The mean square radius and contact density of hydrogen with Debye screening, for l = 0

One particle moves in the 3D continuum with H = −½∇² + V, where V = −exp(−2r/5)/r. Its lowest state with angular momentum l = 0 is ψ, with energy E₀. Enclose the mean square radius ⟨r²⟩ and the contact density 2π|ψ(0)|², using trial functions that are exp(−κr) times a polynomial of n terms. Bounds are rounded outwards. Widths are taken from the printed bounds; other table entries, intermediate steps and diagnostics use unrounded values.

The bound τ is rounded up, except where it multiplies another number. The table's energies E and the margin after “within” are rounded up too.

The exponential is at most 1, so V ≥ −1/r, and the second l = 0 level is at least that Coulomb problem's, β = −1/8.

Take the radial trial function φ = g = exp(−r). Averages over the density g²r² are [rᵏ exp(−μr)] = 4(k + 2)!/(2 + μ)^(k + 3). Hφ = hg, with h = 1/r − 1/2 − exp(−2r/5)/r. So E = [h] = 1 − 1/2 − 25/36 = −7/36 ≈ −0.19444, and [h²] = 2 − 1 + 1/4 − 10/3 + 25/36 + 10/7 = 5/126 ≈ 0.0396825, which before rounding leaves the variance σ² ≈ 0.0018739. By Temple and Eckart, φ's angle to ψ has tan θ ≤ τ = σ/(β − E) = 0.043289/0.069444 ≈ 0.6234.

A small angle alone does not bound an unbounded A. But expanding ⟨ψ|A|φ⟩ about either state shows that their means differ by at most τ(Δ + Δ_ψ), where Δ and Δ_ψ are the standard deviations of A in φ and ψ. For A = r², φ has ⟨A⟩ = 3 and ⟨A²⟩ = 45/2, so Δ = 3.674. The gap limits ψ's spread: Aψ's excited part has the energy ½⟨A′²⟩, so Δ_ψ² ≤ ⟨A′²⟩/(2(β − E)) = 28.80⟨r²⟩. The unknown X = ⟨r²⟩ then obeys X ≤ 5.290 + 3.345√X, so X ≤ 20.40. From below, A ≥ 0 is enough (Weinhold): ⟨A⟩ ≥ ⟨ψ|A|φ⟩²/3.000 ≥ (3.000 − 0.6234×3.674)²/(3.000(1 + τ²)) ≈ 0.1208.

Schwinger's identity gives 2π|ψ(0)|² = ⟨V′⟩, so take A = V′ = (1/r² + 2/(5r)) exp(−2r/5), which lies between 0 and 1/r² ≤ 8T by Hardy's inequality. For l = 0, the kinetic energy T obeys T/2 − 1/r ≥ −1, so T ≤ 2(H + 1). The error δ = φ − ψ cos θ has ‖δ‖² ≤ τ²/(1 + τ²) = 0.280 and, by Temple, ⟨δ|H − E₀|δ⟩ = E − E₀ ≤ σ²/(β − E) = 0.0270. So ⟨δ|T|δ⟩ ≤ 2(0.0270 + 0.280×0.8056) ≈ 0.51. In φ, ⟨A⟩ = 35/18 ≈ 1.944, and since √⟨A⟩ is a norm, cos θ √⟨A⟩ in ψ is within 2.01 of 1.394. That gives [0.0, 16.1] for 2π|ψ(0)|².

Each row takes the round κ with the least τ, in a range set by a numerical estimate of ⟨r⟩, with round coefficients up to n = 2 and Ritz vectors beyond, all evaluated in exact rationals. The times leave out the search:
n | κ | ms | E | σ | τ | ⟨r²⟩ in φ | in ψ | ⟨V′⟩ in φ | in ψ
1 | 1 | 0.5 | −0.194444 | 0.0433 | 0.624 | 3.000 | [0.1, 20.4] | 1.944 | [0.0, 16.1]
2 | 1 | 1 | −0.195704 | 0.0349 | 0.494 | 3.118 | [0.3, 15.3] | 1.868 | [0.0, 11.5]
3 | 1 | 2 | −0.198362 | 0.00369 | 0.0503 | 3.882 | [3.38, 4.71] | 1.664 | [1.21, 2.19]
4 | no smaller τ found | – | – | – | – | – | – | – | –
6 | 1 | 7 | −0.198376 | 0.000424 | 0.00578 | 3.916 | [3.85, 4.01] | 1.660 | [1.60, 1.72]
8 | 1 | 13 | −0.198376 | 3.95×10⁻⁵ | 0.000538 | 3.917 | [3.910, 3.925] | 1.660 | [1.655, 1.666]
12 | 1 | 18 | −0.198376 | 5.85×10⁻⁷ | 7.97×10⁻⁶ | 3.91654 | [3.91645, 3.91667] | 1.66048 | [1.66040, 1.66056]

The last intervals are 0.0056% and 0.0096% of their middles wide. Finite differences (uncertified) give ⟨r²⟩ = 3.917 and 2π|ψ(0)|² = 1.660, and the rest of the spectrum from 0, so β keeps 37% of the gap. The worked φ's true tan θ is 0.11, against 0.63. For ⟨r²⟩, the true Δ_ψ is 5.19, against the last row's bound of 10.4. The worked φ's own value at the origin would give 2.000, and its ⟨V′⟩ is 1.944.